Density-matrix bounds for CTe as the orbital space grows

The bond length is set to 1.89 Å. H(M) is the Coulomb Hamiltonian of 10 electrons in the 5 highest filled orbitals of restricted Hartree–Fock/def2-SVP (core potential on Te) and the first M − 5 of their MP2 natural virtual orbitals, with 10 inner orbitals (5 a₁, 1 a₂, 2 b₁, 2 b₂) kept full. This finite model is defined by its integrals in double precision, and its lower bounds say nothing about the continuum.

Orbitals (C2v labels; main atomic weights; outer means beyond the valence shells):
1 (a₁): σ; Te 5s 44%, C 2s 39%
2 (a₁): σ*; Te 5s 41%, C 2s 35%
3 (a₁): σ; C 2p 57%, Te 5p 24%
4 (b₁), 5 (b₂): π; Te 5p 73%, C 2p 26%
6 (b₁), 7 (b₂): π*; C 2p 70%, Te 5p 26%
8 (a₁): σ*; Te 5p 43%, C 2p 27%
9 (a₁): outer C sσ
10 (a₁), 11 (a₂): outer Te dδ

E(M) is its lowest singlet eigenvalue, in millihartree (mEh) from the Hartree–Fock determinant Φ, at −304.6891 hartree. How tight are the lower bounds at M = 7, 8, 9 and 11, and does a bound for one space hold in the next?

Energy bounds are rounded outwards (lower ones down, upper ones up), and the tabulated MP2, CCSD and CCSD(T) energies towards E. The gaps and percentages that follow come from the printed numbers.

⟨H⟩ is linear in the one- and two-electron density matrices (the moments), so its minimum under conditions that every state obeys is a lower bound, here certified in interval arithmetic. The minimizing moments are called the optimum. With annihilators a, occupations n = a†a and their total N, ⟨B†B⟩ ≥ 0 for any linear combination B of monomials aa (D), a†a† (Q) or a†a (G). For aaa (T1) or a†aa (T2), the three-electron terms cancel in ⟨B†B + BB†⟩ ≥ 0. The moments are spin-invariant, and obey the sum rules ⟨X(N − 10)⟩ = ⟨XS_z⟩ = 0 for X = 1 or a†a.

The MP2 occupations of orbitals 6 to 11 are 0.083, 0.083, 0.052, 0.013, 0.011, 0.011. Full CI gives the trial states Ψ, which are numerically exact.
M | determinants | totally symmetric singlet functions | distinct moments | E ≤
7 | C(7,5)² = 441 | 60 | 209 | −68.614
8 | C(8,5)² = 3,136 | 328 | 352 | −110.472
9 | C(9,5)² = 15,876 | 1,436 | 570 | −124.012
11 | C(11,5)² = 213,444 | 15,568 | 1,117 | −147.48

Lower bounds, each with its gap over the correlation energy −E(M) and its seconds (– was not run):
M | DQ | DQG | DQG+T1 | DQG+T1+T2
7 | −204.6 (198%, 0.08) | −73.10 (6.5%, 0.1) | −71.75 (4.6%, 0.2) | −69.163 (0.80%, 1.1)
8 | −687 (522%, 0.1) | −121.39 (9.9%, 0.3) | −118.17 (7.0%, 0.5) | −111.430 (0.87%, 2.7)
9 | −1023 (725%, 0.4) | −139.44 (12%, 0.6) | −133.81 (7.9%, 1.2) | −125.117 (0.89%, 7.1)
11 | −1825 (1137%, 1.2) | −181.5 (23%, 3.0) | −166.25 (13%, 3.2) | –

At M = 7 (moments are uncertified), the DQG optimum violates T1, for example on orbitals 4, 5 [π] and 6, 7 [π*]. Take B₁ = a₇↓a₇↑a₆↑, B₂ = a₇↓a₇↑a₄↑, B₃ = a₇↑a₆↑a₅↓ and B₄ = a₇↑a₆↓a₅↑ (braces are anticommutators).
rounded mean of | Ψ | DQG
{B₁†, B₁} = n₆↑n₇↑n₇↓ + (1−n₆↑)(1−n₇↑)(1−n₇↓) = 1 − n₆↑ − n₇↑ − n₇↓ + n₆↑n₇↑ + n₆↑n₇↓ + n₇↑n₇↓ | 0.90933 | 0.91030
{B₂†, B₂} = n₄↑n₇↑n₇↓ + (1−n₄↑)(1−n₇↑)(1−n₇↓) | 0.04702 | 0.05894
{B₃†, B₃} = n₅↓n₆↑n₇↑ + (1−n₅↓)(1−n₆↑)(1−n₇↑) | 0.01361 | 0.01073
{B₄†, B₄} = n₅↑n₆↓n₇↑ + (1−n₅↑)(1−n₆↓)(1−n₇↑) | 0.00207 | 0.00719
{B₁†, B₂} = [n₇↑n₇↓ − (1−n₇↑)(1−n₇↓)]a†₆↑a₄↑ = −(1 − n₇↑ − n₇↓)a†₆↑a₄↑ | 0.02665 | 0.02876
{B₁†, B₃} = [n₆↑n₇↑ − (1−n₆↑)(1−n₇↑)]a†₇↓a₅↓ = −(1 − n₆↑ − n₇↑)a†₇↓a₅↓ | −0.02782 | −0.03049
{B₁†, B₄} = −[n₇↑ + (1−n₇↑)]a†₆↑a†₇↓a₆↓a₅↑ = −a†₆↑a†₇↓a₆↓a₅↑ | 0.00004 | 0.00081
{B₂†, B₃} = −[n₇↑ + (1−n₇↑)]a†₄↑a†₇↓a₆↑a₅↓ = −a†₄↑a†₇↓a₆↑a₅↓ | −0.02208 | −0.02318
{B₂†, B₄} = −[n₇↑ + (1−n₇↑)]a†₄↑a†₇↓a₆↓a₅↑ = −a†₄↑a†₇↓a₆↓a₅↑ | −0.00740 | −0.01373
{B₃†, B₄} = [n₇↑ + (1−n₇↑)]a†₅↓a†₆↑a₆↓a₅↑ = a†₅↓a†₆↑a₆↓a₅↑ | 0.00400 | 0.00798
For B = B₁ + 5B₂ + 23B₃ − 14B₄, the last column gives ⟨B†B + BB†⟩ = 0.91030 + 25×0.05894 + 529×0.01073 + 196×0.00719 + 10×0.02876 − 46×0.03049 − 28×0.00081 − 230×0.02318 + 140×0.01373 − 644×0.00798 = −0.21673, against 2.05750 in Ψ. Alone, this 4×4 block gains next to nothing.

At M = 7, the DQG optimum violates T2, for example on orbitals 4, 5 [π] and 6, 7 [π*]. Take B₁ = a†₅↓a₇↑a₄↑ and B₂ = a†₇↓a₇↑a₆↑.
rounded mean of | Ψ | DQG
{B₁†, B₁} = n₄↑(1−n₅↓)n₇↑ + (1−n₄↑)n₅↓(1−n₇↑) = n₅↓ − n₄↑n₅↓ + n₄↑n₇↑ − n₅↓n₇↑ | 0.040 | 0.053
{B₂†, B₂} = n₆↑n₇↑(1−n₇↓) + (1−n₆↑)(1−n₇↑)n₇↓ | 0.013 | 0.005
{B₁†, B₂} = [n₇↑ + (1−n₇↑)]a†₄↑a†₇↓a₆↑a₅↓ = a†₄↑a†₇↓a₆↑a₅↓ | 0.022 | 0.023
In the last column the cross term's size exceeds the Cauchy–Schwarz limit √(0.053×0.005) = 0.016. For B = B₁ − 2B₂, ⟨B†B + BB†⟩ = 0.053 + 4×0.005 − 4×0.023 = −0.019, against 0.004 in Ψ. Alone, this 2×2 block gives E ≥ −73.00, closing 2.2% of the gap.

At M = 8, the DQG optimum violates T1, for example on orbitals 1 [σ], 2 [σ*], 3 [σ] and 6, 7 [π*]. Take B₁ = a₇↑a₆↑a₃↓, B₂ = a₇↑a₆↑a₁↓ and B₃ = a₇↑a₆↑a₂↓.
rounded mean of | Ψ | DQG
{B₁†, B₁} = n₃↓n₆↑n₇↑ + (1−n₃↓)(1−n₆↑)(1−n₇↑) = 1 − n₃↓ − n₆↑ − n₇↑ + n₃↓n₆↑ + n₃↓n₇↑ + n₆↑n₇↑ | 0.0150 | 0.0187
{B₂†, B₂} = n₁↓n₆↑n₇↑ + (1−n₁↓)(1−n₆↑)(1−n₇↑) | 0.0079 | 0.0091
{B₃†, B₃} = n₂↓n₆↑n₇↑ + (1−n₂↓)(1−n₆↑)(1−n₇↑) | 0.0070 | 0.0048
{B₁†, B₂} = [n₆↑n₇↑ − (1−n₆↑)(1−n₇↑)]a†₃↓a₁↓ = −(1 − n₆↑ − n₇↑)a†₃↓a₁↓ | −0.0035 | −0.0068
{B₁†, B₃} = [n₆↑n₇↑ − (1−n₆↑)(1−n₇↑)]a†₃↓a₂↓ = −(1 − n₆↑ − n₇↑)a†₃↓a₂↓ | −0.0019 | −0.0089
{B₂†, B₃} = [n₆↑n₇↑ − (1−n₆↑)(1−n₇↑)]a†₁↓a₂↓ = −(1 − n₆↑ − n₇↑)a†₁↓a₂↓ | 0.0003 | −0.0035
For B = B₁ + B₂ + B₃, the last column gives ⟨B†B + BB†⟩ = 0.0187 + 0.0091 + 0.0048 − 2×0.0068 − 2×0.0089 − 2×0.0035 = −0.0058, against 0.0197 in Ψ. Alone, this 3×3 block gives E ≥ −121.30, closing 0.8% of the gap.

At M = 8, the DQG optimum violates T2, for example on orbitals 2 [σ*], 4 [π] and 7 [π*]. Take B₁ = a†₂↓a₇↓a₄↑, B₂ = a†₄↑a₇↑a₂↑ and B₃ = a†₄↓a₇↓a₂↑, with {B₁†, B₂} = 0.
rounded mean of | Ψ | DQG
{B₁†, B₁} = (1−n₂↓)n₄↑n₇↓ + n₂↓(1−n₄↑)(1−n₇↓) = n₂↓ − n₂↓n₄↑ − n₂↓n₇↓ + n₄↑n₇↓ | 0.0349 | 0.0392
{B₂†, B₂} = n₂↑(1−n₄↑)n₇↑ + (1−n₂↑)n₄↑(1−n₇↑) | 0.0118 | 0.0069
{B₃†, B₃} = n₂↑(1−n₄↓)n₇↓ + (1−n₂↑)n₄↓(1−n₇↓) | 0.0119 | 0.0063
{B₁†, B₃} = −[n₇↓ + (1−n₇↓)]a†₄↑a†₄↓a₂↓a₂↑ = −a†₄↑a†₄↓a₂↓a₂↑ | −0.0085 | −0.0109
{B₂†, B₃} = −[n₂↑ + (1−n₂↑)]a†₄↓a†₇↑a₇↓a₄↑ = −a†₄↓a†₇↑a₇↓a₄↑ | −0.0034 | −0.0072
For B = B₁ + 2B₂ + 3B₃, the last column gives ⟨B†B + BB†⟩ = 0.0392 + 4×0.0069 + 9×0.0063 − 6×0.0109 − 12×0.0072 = −0.0283, against 0.0974 in Ψ. Alone, this 3×3 block gives E ≥ −121.35, closing 0.4% of the gap.

The best bounds enclose the fall in E at each step. The last two columns name the first trial state that lies below the smaller space's lower bound.
step | at least | at most | undercuts DQG | undercuts DQ
7 → 8 | −69.163 − (−110.472) = 41.309 | −68.614 − (−111.430) = 42.816 | M = 8 | none here
8 → 9 | −111.430 − (−124.012) = 12.582 | −110.472 − (−125.117) = 14.645 | M = 9 | none here
9 → 11 | −125.117 − (−147.48) = 22.363 | −124.012 − (−166.25) = 42.238 | M = 11 | none here
So a bound does not carry over: the best one for M = 7, 8 or 9 is provably false in the next space.

Floating-point approximations, and the side of E(M) on which the bounds put them:
M | MP2 | CCSD | CCSD(T)
7 | −53.6 above | −63.0 above | −67.47 above
8 | −103.2 above | −104.0 above | −109.01 above
9 | −120.2 above | −117.4 above | −122.48 above
11 | −140.8 above | −139.6 above | −145.80 above
With all 25 virtual orbitals, MP2 gives −227.0.